Seven strictly correlated electrons in a Gaussian dot

In the continuous plane, seven electrons have a density ρ ∝ exp(−r²). Pairs at distance d repel with w = 1/d. V is the least mean repulsion of any plan, a joint distribution of the 7 positions with density ρ.

Bounds on V are rounded outwards (lower ones down, upper ones up), and percentages come from the printed numbers unless stated otherwise.

A first bound uses only ∫r²ρ = 7·1 = 7. As Σ_{i<j} d² = 7Σ|r_i|² − |Σr_i|², the mean d² of the 21 pairs is at most (1/3)·7 ≈ 2.33, and since w is falling and convex in d², V is at least 21 times w at that d²: V ≥ 13.7.

Upper bounds. The mean number N(r) within r is 1, 2, … at r = 0.393, 0.580, 0.748, 0.920, 1.12, 1.39. Cut ρ into 1400 thin annuli of equal weight, deal them into 200 equally likely configurations, optimize each one's angles and rotate it at random. Placing electrons at N(r) = t, 1 + t, 2 + t, … for 0 < t < 1 gives V ≤ 17.5141, the zigzag t, 2 − t, 2 + t, 4 − t, 4 + t, … gives 17.4153, and annealing the deal gives 17.3792 (3 s).

Lower bounds. Suppose w ≥ g = u(r) + u(r′) + Σ_{l≤L} K_l(r, r′) cos lθ at all radii and mutual angles θ, where each kernel K_l is positive semidefinite. Summed over all pairs and self-pairs, its term is a sum of squared multipole moments, which average at least those of ρ (zero for l > 0). So V ≥ 6∫ρu + ½∬ρρK₀ − ½Σ∫ρK_l(r, r). A semidefinite program finds g in 18 radial splines, and interval arithmetic checks it everywhere, lowering it slightly where needed. Gaps to the best plan are relative to its repulsion:
L | unknowns | V ≥ | gap | time | g at r = r′ = 0.83
0 | 171 | 13.4505 | 23% | 3 s | 0.602
1 | 342 | 16.4638 | 5.3% | 5 s | 0.841 + 0.318 cos θ
2 | 513 | 17.2143 | 0.95% | 6 s | 0.970 + 0.495 cos θ + 0.127 cos 2θ
3 | 684 | 17.3546 | 0.14% | 7 s | 1.037 + 0.591 cos θ + 0.195 cos 2θ + 0.045 cos 3θ
4 | 855 | 17.3575 | 0.12% | 10 s | 1.044 + 0.602 cos θ + 0.205 cos 2θ + 0.050 cos 3θ + 0.002 cos 4θ
6 | 1197 | 17.3588 | 0.12% | 12 s | 1.043 + 0.601 cos θ + 0.204 cos 2θ + 0.050 cos 3θ + 0.002 cos 4θ
Terms of g under 0.0005 in size are left out.

So 17.3588 ≤ V ≤ 17.3792. What follows is uncertified. In the best plan, multipole fluctuations account for 33% of the unrounded gap (l = 1), 3% (l = 2), 5% (l = 4) and 3% (l = 5). The rest is any other l, w − g on the plan's pairs, and discretization.

The bound's derivative approximates the Kantorovich potential v = δV/δρ; a trap −v would balance the repulsion. The last three columns are averages over the best plan, for an electron at r and for the count within r:
r | N(r) | ρ | v − v(1.9) | r² × outward force | distance to nearest neighbour | count's variance
0.17 | 0.20 | 2.2 | 4.66 | 0.04 | 0.73 | 0.16
0.3 | 0.60 | 2.0 | 4.43 | 0.20 | 0.75 | 0.24
0.44 | 1.23 | 1.8 | 4.06 | 0.59 | 0.74 | 0.18
0.56 | 1.88 | 1.6 | 3.67 | 1.11 | 0.75 | 0.35
0.67 | 2.53 | 1.4 | 3.28 | 1.66 | 0.76 | 0.40
0.78 | 3.19 | 1.2 | 2.88 | 2.25 | 0.79 | 0.15
0.89 | 3.83 | 1.0 | 2.48 | 2.81 | 0.86 | 0.36
1 | 4.42 | 0.82 | 2.10 | 3.28 | 0.89 | 0.50
1.1 | 4.91 | 0.66 | 1.78 | 3.68 | 0.93 | 0.72
1.3 | 5.71 | 0.41 | 1.21 | 4.36 | 1.0 | 0.21
1.6 | 6.46 | 0.17 | 0.525 | 5.09 | 1.2 | 0.25
1.9 | 6.81 | 0.060 | 0 | 5.57 | 1.4 | 0.15

How closely the rounded series for g follow w at r = r′ = 0.83:
θ | w | L = 1 | L = 2 | L = 4 | L = 6
15° | 4.615 | 1.148 | 1.558 | 1.839 | 1.837
30° | 2.328 | 1.116 | 1.462 | 1.667 | 1.664
45° | 1.574 | 1.066 | 1.320 | 1.432 | 1.431
60° | 1.205 | 1.000 | 1.154 | 1.192 | 1.191
75° | 0.990 | 0.923 | 0.988 | 0.988 | 0.988
90° | 0.852 | 0.841 | 0.843 | 0.841 | 0.841
105° | 0.759 | 0.759 | 0.732 | 0.747 | 0.747
120° | 0.696 | 0.682 | 0.659 | 0.690 | 0.690
150° | 0.624 | 0.566 | 0.605 | 0.624 | 0.624
180° | 0.602 | 0.523 | 0.602 | 0.599 | 0.598

Each program's dual is a relaxed pair distribution. In any plan 7 + 2⟨Σ_{i<j} cos lθ⟩ is a mean square, but these distributions need to keep it nonnegative only for l ≤ L:
l | L = 1 | L = 2 | L = 4 | L = 6 | plan
1 | 0.4 | 0.1 | 0.03 | 0.03 | 0.03
2 | −29 | 2.0 | 2.0 | 2.0 | 2.5
3 | 25 | −16 | 1.1 | 1.2 | 0.4
4 | 31 | 29 | 1.0 | 1.1 | 4
5 | −15 | 4 | 22 | 22 | 20
6 | −3 | 18 | 0.9 | 6 | 6

Some of the plan's configurations, as radii and angles from the outermost, with their repulsion before rounding:
2.1 at 0°, 0.99 at 179°, 0.90 at 249°, 0.89 at 110°, 0.66 at 319°, 0.65 at 40°, 0.12 at 180°: repulsion 17.4
1.8 at 0°, 1.1 at 150°, 1.1 at 223°, 0.79 at 83°, 0.73 at 290°, 0.51 at 9°, 0.21 at 182°: repulsion 17.4
1.6 at 0°, 1.2 at 162°, 1.1 at 236°, 0.84 at 95°, 0.64 at 300°, 0.49 at 26°, 0.27 at 183°: repulsion 17.4
1.5 at 0°, 1.3 at 161°, 1.1 at 238°, 0.83 at 95°, 0.61 at 298°, 0.45 at 26°, 0.33 at 184°: repulsion 17.4
1.4 at 0°, 1.4 at 161°, 1.2 at 240°, 0.82 at 96°, 0.58 at 297°, 0.43 at 29°, 0.37 at 185°: repulsion 17.3